Three lower bounds compared for a quadratic-plus-quartic potential in four dimensions

(a) A particle in four dimensions has H = −∇² + V with V = r⁴/10 + 2r² (ħ²/2m = 1). E₀ is its lowest energy with angular momentum ℓ = 3. Bound E₀ by a solvable potential, by a factorization and by Temple's inequality.
(b) As in (a), with V = r⁴/2 + 2r².

Bounds are rounded outwards (lower ones down, upper ones up), and energy variances are rounded up. Gaps, percentages and ratios of misses come from the rounded numbers as printed.

(a) Writing ψ = r³Yf(r), with Y a spherical harmonic, makes f a radial function in 10 dimensions, with ∇²f = f″ + 9f′/r and weight r⁹.

The harmonic potential V₀ = 64r²/25 has levels eₙ = (8/5)(4n + 10). Since
  V − V₀ + 4/5 = r⁴/10 − 14r²/25 + 4/5 = (1/10)(r² − 14/5)² + 2/125 ≥ 0
min–max gives E₀ ≥ 16 − 4/5 = 76/5.

For real W(r), integrating ‖f′ + Wf‖² by parts gives H = A†A + U, with A = d/dr + W and U = V + div W − W², where div W = W′ + 9W/r (it is enough to treat f that vanish near r = 0). As A†A ≥ 0, E₀ ≥ inf U, and a number lies under U if the difference can be written with no negative term. With W = br² + ar, U = (1/10 − b²)r⁴ − 2abr³ + (2 − a²)r² + 11br + 10a, and inf U is largest near a = 1.53 and b = 0.0561. For W = 4r²/75 + 23r/15,
  div W = 44r/75 + 46/3 and W² = 16r⁴/5625 + 184r³/1125 + 529r²/225
  U = 1093r⁴/11250 − 184r³/1125 − 79r²/225 + 44r/75 + 46/3
  U − 6127/400 = r(r − 9/5)²(1093r/11250 + 5237/28125) + (1249/281250)(r − 15/8)² + 11r/625000 + 53/240000 ≥ 0
so E₀ ≥ 6127/400 = 15.3175.

Let E₁ be the next level in this sector. The harmonic potential V₀ = 25r²/9 has levels eₙ = (5/3)(4n + 10). Since
  V − V₀ + 14/9 = r⁴/10 − 7r²/9 + 14/9 = (7/72)(r² − 4)² + r⁴/360 ≥ 0
min–max gives E₁ ≥ 70/3 − 14/9 = 196/9. If E₁ ≥ ρ, then (H − E₀)(H − ρ) ≥ 0, so a state of mean energy η < ρ and variance σ² gives Temple's bounds η − σ²/(ρ − η) ≤ E₀ ≤ η.

For f = φ = e^(−5r²/6), (H − 50/3)f = (r⁴/10 − 7r²/9)φ. Averaging over the normalized φ², ⟨rⁿ⁺²⟩/⟨rⁿ⟩ = 3(n + 10)/10, so ⟨r²⟩ = 3, ⟨r⁴⟩ = 54/5, ⟨r⁶⟩ = 1134/25 and ⟨r⁸⟩ = 27216/125. Then
  (f, (H − 50/3)f) = ⟨r⁴/10 − 7r²/9⟩ = 27/25 − 7/3 = −94/75
  ‖(H − 50/3)f‖² = ⟨r⁸/100 − 7r⁶/45 + 49r⁴/81⟩ = 6804/3125 − 882/125 + 98/15 = 15512/9375
so η = 50/3 − 94/75 = 1156/75 and σ² = 15512/9375 − (94/75)² < 0.0838. Thus E₀ ≥ 1156/75 − 0.0838/(196/9 − 1156/75) > 15.4001.

So 15.4001 ≤ E₀ ≤ 15.4134, a gap of 0.086% of the height above the bottom of the well. Numerically (uncertified) E₀ ≈ 15.40693. On the same scale the lower bounds 15.2000, 15.3175 and 15.4001 miss it by 1.3%, 0.58% and 0.044%, and the upper by 0.042%. Here Temple's inequality comes 0.08943/0.00683 ≈ 13 times closer than the factorization.

(b) The harmonic potential V₀ = 169r²/36 has levels eₙ = (13/6)(4n + 10). Since
  V − V₀ + 11/3 = r⁴/2 − 97r²/36 + 11/3 = (1/2)(r² − 97/36)² + 95/2592 ≥ 0
min–max gives E₀ ≥ 65/3 − 11/3 = 18.

With W = br² + ar, U = (1/2 − b²)r⁴ − 2abr³ + (2 − a²)r² + 11br + 10a, and inf U is largest near a = 1.84 and b = 0.187. For W = r²/6 + 11r/6,
  div W = 11r/6 + 55/3 and W² = r⁴/36 + 11r³/18 + 121r²/36
  U = 17r⁴/36 − 11r³/18 − 49r²/36 + 11r/6 + 55/3
  U − 55/3 = 17r⁴/36 − 11r³/18 − 49r²/36 + 11r/6 = r(r − 3/2)²(17r/36 + 695/864) + (1/864)r(r − 9/2)² ≥ 0
so E₀ ≥ 55/3 > 18.333.

The harmonic potential V₀ = 49r²/9 has levels eₙ = (7/3)(4n + 10). Since
  V − V₀ + 6 = r⁴/2 − 31r²/9 + 6 = (1/2)(r² − 31/9)² + 11/162 ≥ 0
min–max gives E₁ ≥ 98/3 − 6 = 80/3.

For f = φ = e^(−9r²/8), (H − 45/2)f = (r⁴/2 − 49r²/16)φ. Averaging over the normalized φ², ⟨rⁿ⁺²⟩/⟨rⁿ⟩ = 2(n + 10)/9, so ⟨r²⟩ = 20/9, ⟨r⁴⟩ = 160/27, ⟨r⁶⟩ = 4480/243 and ⟨r⁸⟩ = 143360/2187. Then
  (f, (H − 45/2)f) = ⟨r⁴/2 − 49r²/16⟩ = 80/27 − 245/36 = −415/108
  ‖(H − 45/2)f‖² = ⟨r⁸/4 − 49r⁶/16 + 2401r⁴/256⟩ = 35840/2187 − 13720/243 + 12005/216 = 271285/17496
so η = 45/2 − 415/108 = 2015/108 and σ² = 271285/17496 − (415/108)² < 0.741. Thus E₀ ≥ 2015/108 − 0.741/(80/3 − 2015/108) > 18.564.

So 18.564 ≤ E₀ ≤ 18.658, a gap of 0.51% of the height above the bottom of the well. Numerically (uncertified) E₀ ≈ 18.6112. On the same scale the lower bounds 18.000, 18.333 and 18.564 miss it by 3.3%, 1.5% and 0.25%, and the upper by 0.25%. Here Temple's inequality comes 0.2782/0.0472 ≈ 5.9 times closer than the factorization.